Ising asymmetric ladder, with J₁, J₂, J₃, J₄ and h

Each cell of an infinite asymmetric ladder has spins a and b, each ±1. A prime marks a spin of the previous cell. The energy is the sum over cells of w = J₁ab + J₂aa′ + J₃bb′ + J₄aba′b′ − h(a + b). Bound the least energy per cell, E₀, over all sequences, for (J₁, J₂, J₃, J₄, h) = (2, 5, 2, 4, 7), (−1, 4, 3, 2, 3) and (1, 3, 3, −2, 5).

Write a cell (a, b) as U = ++, X = +−, Y = −+ or D = −−. A sequence is a walk v → v′ on 4 states, the last cell, and w(x) is the cost of appending x. For any function u, u(v′) − u(v) telescopes, so E₀ ≥ min [w + u(v′) − u(v)] over all steps. Any cycle's mean cost is an upper bound, and the best u reaches the minimum mean cycle.

For (2, 5, 2, 4, 7), no step is cheaper than appending U to Y, so E₀ ≥ 2 − 5 + 2 − 4 − 14 = −19. Let fₖ(v) = min [w + fₖ₋₁(v′)], with f₀ = 0, be the least cost of k steps from v.

v | w(U) | w(X) | w(Y) | w(D) | f₁ | f₂ | f₃ | f₄
U | −1 | −3 | −9 | 13 | −9 | −28 | −37 | −56
X | −13 | 9 | −5 | 9 | −13 | −24 | −41 | −52
Y | −19 | −5 | 9 | 15 | −19 | −28 | −47 | −56
D | −15 | −9 | −3 | 27 | −15 | −24 | −43 | −52

Cutting the walk into free pieces of k steps gives E₀ ≥ min fₖ/k = −19, −14, −47/3, −14. Karp's algorithm finds the cycle (UY), which gives E₀ ≤ −14, leaving gaps of 12%, 0, 4.1%, 0. Gaps are relative to the full range of the energy per cell, from the minimum to the maximum mean cycle, 41. Take u = min [fₖ + 14k] over k = 0 to 4. Then no excess Δ = w + u(v′) − u(v) + 14 is negative:

v | u | Δ(U) | Δ(X) | Δ(Y) | Δ(D)
U | 0 | 13 | 11 | 0 | 26
X | 0 | 1 | 23 | 4 | 22
Y | −5 | 0 | 14 | 23 | 33
D | −1 | 0 | 6 | 7 | 41

Δ vanishes along Y → U → Y, which repeats (UY), so E₀ = J₃ − J₂ − J₄ − h = −14. No other cycle ties. A cheapest fault, …(UY) UXUY (UY)…, pays 11 on U → X and 1 on X → U, or 12 in all. Now vary h ≥ 0 alone. As E₀ is concave, certificates at the crossings and limits (not shown) prove the whole table.

a ground state | E₀ | range
(UY) | −7 − h | 0 ≤ h ≤ 20
(U) | 13 − 2h | h ≥ 20

For (−1, 4, 3, 2, 3), no step is cheaper than appending U to D, so E₀ ≥ −1 − 4 − 3 + 2 − 6 = −12.

v | w(U) | w(X) | w(Y) | w(D) | f₁ | f₂ | f₃ | f₄
U | 2 | 0 | −2 | 0 | −2 | −12 | −14 | −24
X | −8 | 10 | −4 | 2 | −8 | −14 | −20 | −26
Y | −10 | −4 | 10 | 4 | −10 | −12 | −22 | −24
D | −12 | −2 | 0 | 14 | −12 | −14 | −24 | −26

So E₀ ≥ min fₖ/k = −12, −7, −8, −13/2. Karp's algorithm finds the cycle (UY), which gives E₀ ≤ −6, leaving gaps of 30%, 5.0%, 10%, 2.5%. Gaps are relative to the full range, 20. Take u = min [fₖ + 6k] over k = 0 to 4. Then no excess Δ = w + u(v′) − u(v) + 6 is negative:

v | u | Δ(U) | Δ(X) | Δ(Y) | Δ(D)
U | 0 | 8 | 4 | 0 | 0
X | −2 | 0 | 16 | 0 | 4
Y | −4 | 0 | 4 | 16 | 8
D | −6 | 0 | 8 | 8 | 20

Δ vanishes along Y → U → Y, which repeats (UY), so E₀ = J₃ − J₂ − J₄ − h = −6. Other cycles, such as (UD), have no excess either. In all, 4 steps on 3 states lie on such cycles. The largest eigenvalue of their adjacency matrix is the root 1.4142 of x² − 2, whose logarithm, 0.347, is the residual entropy per cell. Now vary h ≥ 0 alone.

a ground state | E₀ | range
(UD) | −6 | 0 ≤ h ≤ 3
(UY) | −3 − h | 3 ≤ h ≤ 11
(U) | 8 − 2h | h ≥ 11

For (1, 3, 3, −2, 5), no step is cheaper than appending U to D, so E₀ ≥ 1 − 3 − 3 − 2 − 10 = −17.

v | w(U) | w(X) | w(Y) | w(D) | f₁ | f₂ | f₃ | f₄
U | −5 | 1 | 1 | 3 | −5 | −14 | −19 | −28
X | −7 | 3 | −9 | 13 | −9 | −18 | −27 | −36
Y | −7 | −9 | 3 | 13 | −9 | −18 | −27 | −36
D | −17 | 1 | 1 | 15 | −17 | −22 | −31 | −36

So E₀ ≥ min fₖ/k = −17, −11, −31/3, −9. Karp's algorithm finds the cycle (XY), which gives E₀ ≤ −9, leaving gaps of 33%, 8.3%, 5.6%, 0. Gaps are relative to the full range, 24. Take u = min [fₖ + 9k] over k = 0 to 4. Then no excess Δ = w + u(v′) − u(v) + 9 is negative:

v | u | Δ(U) | Δ(X) | Δ(Y) | Δ(D)
U | 0 | 4 | 10 | 10 | 4
X | 0 | 2 | 12 | 0 | 14
Y | 0 | 2 | 0 | 12 | 14
D | −8 | 0 | 18 | 18 | 24

Δ vanishes along Y → X → Y, which repeats (XY), so E₀ = J₄ − J₁ − J₂ − J₃ = −9. No other cycle ties. A cheapest fault, …(XY) Y (XY)…, pays 12 on Y → Y. Now vary h ≥ 0 alone.

a ground state | E₀ | range
(XY) | −9 | 0 ≤ h ≤ 7
(U) | 5 − 2h | h ≥ 7